Limits on short-range order in an alloy on the checkerboard lattice

The infinite checkerboard lattice consists of the integer points (x, y) with x + y odd, with metric R² = x² + y². Only symmetries that also keep the grid of points with x and y both even count. A fraction θ of the sites hold solute atoms (n = 1), and the rest host atoms (n = 0). Each symmetry class of pairs has a mean P = ⟨nᵢnⱼ⟩ and a Warren–Cowley parameter α = (P − θ²)/(θ − θ²).

class | R² | example | pairs per site
1 | 2 | (1,0) to (0,1) | 2
2 | 4 | (−1,0) to (1,0) | 1
3 | 8 | (−1,0) to (1,2) | 2

Bound α₃ from both sides, over all arrangements with (θ, α₁, α₂) = (1/2, −0.4, 0.05), (1/4, 0.35, 0.1), (2/5, −0.6, 0.75) or (1/5, 0.2, −0.05).

An inequality that holds in every state of a small cluster can be averaged over all the cluster's symmetry images. That makes it a linear constraint on the moments (θ, P₁, P₂, P₃) in any configuration, periodic or not. Below, a, b, c, … are the values on a cluster's sites, in order, and brackets give the classes of their pairs. Coexisting domains of periodic structures attain any weighted mean of their moments.

For (1/2, −0.4, 0.05), P = (1 + α)/4.
Trivially P₁ ≥ 0, so α₁ ≥ −1. Let I be solute atoms only where x ≡ 1 mod 2 (2-site cell), with moments (1/2, 0, 1/2, 1/2). Pure I attains it.
On the pair a (1,0), b (0,1) [in class 1], L₁ = ⟨b(1−a)⟩ = θ − P₁ ≥ 0.
P₁ = θ − L₁ ≤ 1/2, so α₁ ≤ 1. Let II be the pure host, with moments (0, 0, 0, 0). Let III be the pure solute, with moments (1, 1, 1, 1). The mixture (1/2) II + (1/2) III attains it.

Now fix α₁ = −0.4, so that P₁ = 3/20.
On the right triangle a (−1,0), b (1,0), c (0,1) [ac, bc in class 1; ab in 2], the integer N = a+b+c has ⟨N⟩ = 3θ and ⟨N²⟩ = 3θ + 4P₁ + 2P₂, so (N−1)(N−2) ≥ 0 gives L₂ = 1 − 3θ + 2P₁ + P₂ ≥ 0.
P₂ = 3θ + L₂ − 1 − 2P₁ ≥ 1/5, so α₂ ≥ −1/5. Let IV be solute atoms only where x − y ≡ 1 mod 4 (4-site √2×√2 cell), with moments (1/2, 1/4, 0, 1/2). The mixture (2/5) I + (3/5) IV attains it.
On (−1,0), (1,0) [in class 2], L₃ = ⟨b(1−a)⟩ = θ − P₂ ≥ 0.
P₂ = θ − L₃ ≤ 1/2, so α₂ ≤ 1. The mixture (3/20) II + (7/10) I + (3/20) III attains it.

Now fix α₂ = 0.05, so that P₁ = 3/20 and P₂ = 21/80.
On (0,−1), (1,0), (2,1) [ab, bc in 1; ac in 3], (a+b+c−1)(a+b+c−2) ≥ 0 gives L₄ = 1 − 3θ + 2P₁ + P₃ ≥ 0.
P₃ = 3θ + L₄ − 1 − 2P₁ ≥ 1/5, so α₃ ≥ −1/5. Let V be solute atoms only at (1,0), (0,1), (2,1), (1,2), with periods (4,0), (0,4) (8-site 2×2 cell), with moments (1/2, 1/4, 0, 0). Let VI be solute atoms only at (1,0), (3,0), (0,1), (0,3), with periods (4,0), (0,4) (8-site 2×2 cell), with moments (1/2, 1/4, 1/2, 0). The mixture (2/5) I + (19/40) V + (1/8) VI attains it.
On (−1,0), (1,2) [in class 3], L₅ = ⟨a(1−b)⟩ = θ − P₃ ≥ 0.
P₃ = θ − L₅ ≤ 1/2, so α₃ ≤ 1. The mixture (1/32) II + (37/80) I + (19/40) IV + (1/32) III attains it. These bounds on α₃ span 60% of a lone pair's range, −1 to 1.

For (1/4, 0.35, 0.1), P = (1 + 3α)/16, so P₁ = 41/320 and P₂ = 13/160.
On the sites of L₄, (a−b+c)(a−b+c−1) ≥ 0 gives L₆ = θ − 2P₁ + P₃ ≥ 0.
P₃ = 2P₁ + L₆ − θ ≥ 1/160, so α₃ ≥ −3/10. The mixture (81/160) II + (27/80) V + (3/20) VI + (1/160) III attains it.
P₃ = θ − L₅ ≤ 1/4, so α₃ ≤ 1. The mixture (87/160) II + (3/40) I + (27/80) IV + (7/160) III attains it. These bounds on α₃ span 98% of a lone pair's range, −1/3 to 1.

For (2/5, −0.6, 0.75), P = (4 + 6α)/25, so P₁ = 2/125 and P₂ = 17/50.
On a (−1,0), b (1,0), c (−2,1), d (0,1), e (1,2) [ac, ad, bd, de in 1; ab in 2; be, cd in a further class 2′, with R² = 4; ae in 3; bc, ce in a further class 4, with R² = 10], N = 2a−b+c+d+e has ⟨N⟩ = 4θ and ⟨N²⟩ = 8θ + 8P₁ − 4P₂ + 4P₃, so (N−1)(N−2) ≥ 0 gives L₇ = 1 − 2θ + 4P₁ − 2P₂ + 2P₃ ≥ 0.
P₃ = (2θ + 2P₂ + L₇ − 1 − 4P₁)/2 ≥ 26/125, so α₃ ≥ 1/5. Let VII be solute atoms only where y ≡ 0 mod 4 (4-site cell), with moments (1/4, 0, 1/4, 0). Let VIII be solute atoms only where y ≡ 0 mod 3 (6-site cell), with moments (1/3, 0, 1/6, 0). The mixture (4/25) VII + (9/25) VIII + (52/125) I + (8/125) VI attains it.
P₃ = θ − L₅ ≤ 2/5, so α₃ ≤ 1. Let IX be solute atoms only at (1,0), with periods (2,2), (2,−2) (4-site √2×√2 cell), with moments (1/4, 0, 0, 1/4). The mixture (18/125) II + (14/125) IX + (17/25) I + (8/125) IV attains it. These bounds on α₃ span 48% of a lone pair's range, −2/3 to 1. They rule out α₃ = 0.

For (1/5, 0.2, −0.05), P = (1 + 4α)/25, so P₁ = 9/125 and P₂ = 4/125.
Trivially P₃ ≥ 0, so α₃ ≥ −1/4. Let X be solute atoms only where y ≡ 1 mod 4 (4-site cell), with moments (1/4, 0, 0, 0). The mixture (61/125) II + (28/125) X + (28/125) V + (8/125) VI attains it.
P₃ = θ − L₅ ≤ 1/5, so α₃ ≤ 1. The mixture (69/125) II + (12/125) IX + (8/125) I + (36/125) IV attains it. These bounds on α₃ span 100% of a lone pair's range, −1/4 to 1.

The searches whose results were kept took under 0.01 s, with candidate clusters and inequalities already listed.